Is there a complete gap above band 2 of a base-centred orthorhombic lattice with space group Ccce?

An atom in the infinite continuum has H = −∇² + V with

V = 6 cos x sin y sin z − 3 sin x cos y sin 2z.

The coordinates are the phases bᵢ·r of the conventional cell's reciprocal basis, so ∇² = ∂x² + 1.5∂y² + 2∂z², with energies in units of ħ²b₁²/2m. Reciprocal vectors G = (h, j, l) have integer entries with h + j even, and |G|² = h² + 1.5j² + 2l². Bound Δ = min E₃(k) − max E₂(k), over the whole Brillouin zone of the primitive cell.

Bounds are rounded outwards (lower ones down, upper ones up), and squared distances are rounded up. Percentages and bounds on Δ come from the printed numbers, unless marked “before rounding” or “by slope”.

Term by term V ≥ −(6×1 + 3×1) = −9, and subdividing the cell proves V ≥ v = −6.01. Treated as separate oscillators (uncertified), the wells give Δ ≈ 3.5.

well at (in units of π) | per primitive cell | V | curvatures κ | quanta √(2κ) | lowest level
(0, 1/2, 3/2) | 2 | −6.00 | 6.00, 9.00, 12.0 | 3.46, 4.24, 4.90 | 0.30

Symmetry and time reversal leave 1/8 of the zone, a polyhedron with corners Γ = (0, 0, 0), (0, 0, 1/2), (1, 0, 0), (1, 1/6, 0), (0, 5/6, 0), (1, 0, 1/2), (1, 1/6, 1/2) and (0, 5/6, 1/2), where |k|² ≤ 37/24. Plane waves up to a cutoff give upper bounds. On the rest H(k) ≥ d(G) = (|G| − |k|max)² − 6.01. If every d exceeds 2, subtracting Σ V|G⟩⟨G|V/(d − 2) over them (Schur) gives a lower matrix, whose levels below 2 are lower bounds at every k. Where a coarse search puts the edges, the two matrices give:

G² up to | waves | least d | E₂ at Γ | E₃ at (1, 0, 0)
8 | 29 | (√10 − 1.24)² − 6.01 ≈ −2.3 | ≤ −0.218, no lower bound | ≤ 0.840, no lower bound
14.5 | 73 | (√16 − 1.24)² − 6.01 ≈ 1.6 | ≤ −0.459, no lower bound | ≤ 0.508, no lower bound
24.5 | 159 | (√26 − 1.24)² − 6.01 ≈ 8.9 | [−0.4877, −0.4845] | [0.4694, 0.4763]
36 | 267 | (√38 − 1.24)² − 6.01 ≈ 18.2 | [−0.48576, −0.48539] | [0.47308, 0.47400]

With 267 waves, the symmetry points and corners (not all listed) show that Δ ≤ 0.474 + 0.486 = 0.96:

k | levels for V = 0 | lower bands, roughly | E₂ | E₃
Γ | 0, 2 (×2) | −1.13 | [−0.486, −0.485] | [1.493, 1.495]
(0, 0, 1/2) | 1/2 (×2), 3 (×8) | −0.85 | [−0.852, −0.850] | [1.853, 1.854]
(1/2, 1/2, 0) | 5/8 (×2), 21/8 (×6) | −0.77 | [−0.767, −0.765] | [1.161, 1.162]
(1, 0, 0) | 1 (×2), 3/2 (×2) | −0.71 | [−0.540, −0.538] | [0.473, 0.474]
(1/2, 1/2, 1/2) | 9/8 (×4) | −0.72 | [−0.725, −0.723] | [0.939, 0.941]

In between, use that H(k) − |k|² is affine in k. Cut the domain into six cells and freeze the two lowest states of each centre. Their top Ritz value is at least E₂ and convex in k, so the corners prove E₂ ≤ 0.157:

corners | top Ritz value there
Γ, (0, 0, 1/2), (1, 0, 1/2), (1, 1/6, 1/2) | 0.018, −0.566, −0.226, −0.198
Γ, (0, 0, 1/2), (1, 1/6, 1/2), (0, 5/6, 1/2) | −0.018, −0.633, −0.035, −0.058
Γ, (1, 0, 0), (1, 0, 1/2), (1, 1/6, 1/2) | 0.157, −0.296, −0.349, −0.322
Γ, (1, 0, 0), (1, 1/6, 0), (1, 1/6, 1/2) | 0.126, −0.419, −0.471, −0.206
Γ, (1, 1/6, 0), (0, 5/6, 0), (0, 5/6, 1/2) | 0.053, −0.024, −0.383, −0.035
Γ, (1, 1/6, 0), (1, 1/6, 1/2), (0, 5/6, 1/2) | 0.087, −0.195, −0.157, 0.032

For E₃, cut the domain afresh, and in each cell add to the lower matrix a large multiple of the projector on the centre's two lowest states. That has rank two, so the least eigenvalue μ is still at most E₃. For any point c, μ − |k − c|² is concave in k, so its least value at the corners bounds the whole cell. With rounded entries this gives E₃ ≥ −0.138:

corners | μ there | c | squared distance to c | least difference
Γ, (0, 0, 1/2), (1, 0, 1/2), (1, 1/6, 1/2) | 1.142, 1.667, 0.584, 0.590 | (0.69, 0.07, 0.34) | 0.715, 0.535, 0.155, 0.162 | 0.427
Γ, (0, 0, 1/2), (1, 1/6, 1/2), (0, 5/6, 1/2) | 1.154, 1.763, 0.473, 0.850 | (0.57, 0.38, 0.45) | 0.947, 0.547, 0.259, 0.639 | 0.207
Γ, (1, 0, 0), (1, 0, 1/2), (1, 1/6, 1/2) | 1.155, 0.363, 0.749, 0.765 | (0.9, 0.02, 0.06) | 0.818, 0.018, 0.398, 0.430 | 0.335
Γ, (1, 0, 0), (1, 1/6, 0), (1, 1/6, 1/2) | 1.190, 0.355, 0.391, 0.739 | (0.92, 0.02, 0.07) | 0.857, 0.017, 0.049, 0.409 | 0.330
Γ, (1, 1/6, 0), (0, 5/6, 0), (0, 5/6, 1/2) | 1.312, 0.167, 0.432, 0.822 | (0.58, 0.45, 0.06) | 0.648, 0.305, 0.565, 0.945 | −0.138
Γ, (1, 1/6, 0), (1, 1/6, 1/2), (0, 5/6, 1/2) | 1.183, 0.264, 0.594, 0.724 | (0.61, 0.43, 0.2) | 0.730, 0.337, 0.437, 0.797 | −0.073

Conversely, E₂ ≥ −0.48576 at Γ and E₃ ≤ 0.4740 at (1, 0, 0), so Δ ≤ 0.95976. The slack is the distance to that, as a share of its size. Now bisect the worst cell repeatedly, each half keeping its parent's bound if that is better. Here the corner values and distances aren't rounded. For comparison, the last column uses only that √(E + 6.01) has slope at most 1 in k, with at least as many cells.

cells | max E₂ ≤ | min E₃ ≥ | Δ ≥ | slack | time | Δ ≥, by slope
6 + 6 | 0.157 | −0.134 | −0.291 | 130% | 0.3 s | −7.274
8 + 8 | 0.087 | −0.072 | −0.159 | 117% | 0.4 s | −6.801
40 + 40 | −0.233 | 0.395 | 0.628 | 35% | 3.1 s | −3.256
200 + 200 | −0.459 | 0.472 | 0.931 | 3.0% | 15 s | −1.284
800 + 200 | −0.4853 | 0.4727 | 0.9580 | 0.18% | 24 s | −0.258

So 0.9580 ≤ Δ ≤ 0.95976, and the gap is complete. Before rounding, the cutoff's uncertainty in the two levels behind the upper bound makes up 75% of this interval. Discarding the cells whose bounds rule them out puts the minimum within 0.3 of (1, 0, 0), up to symmetry. The oscillator estimate is about 3.6 to 3.7 times the gap.

The same proof at other depths gives:

V scaled by | max E₂ | min E₃ | Δ
0.25 | [1.623, 1.633] | [0.987, 1.000] | [−0.646, −0.623]
0.5 | [0.998, 1.005] | [0.860, 0.870] | [−0.145, −0.128]
0.75 | [0.287, 0.302] | [0.702, 0.705] | [0.400, 0.418]
1 | [−0.48576, −0.4853] | [0.4727, 0.4740] | [0.9580, 0.95976]

The gap opens between 0.5 and 0.75 times this depth.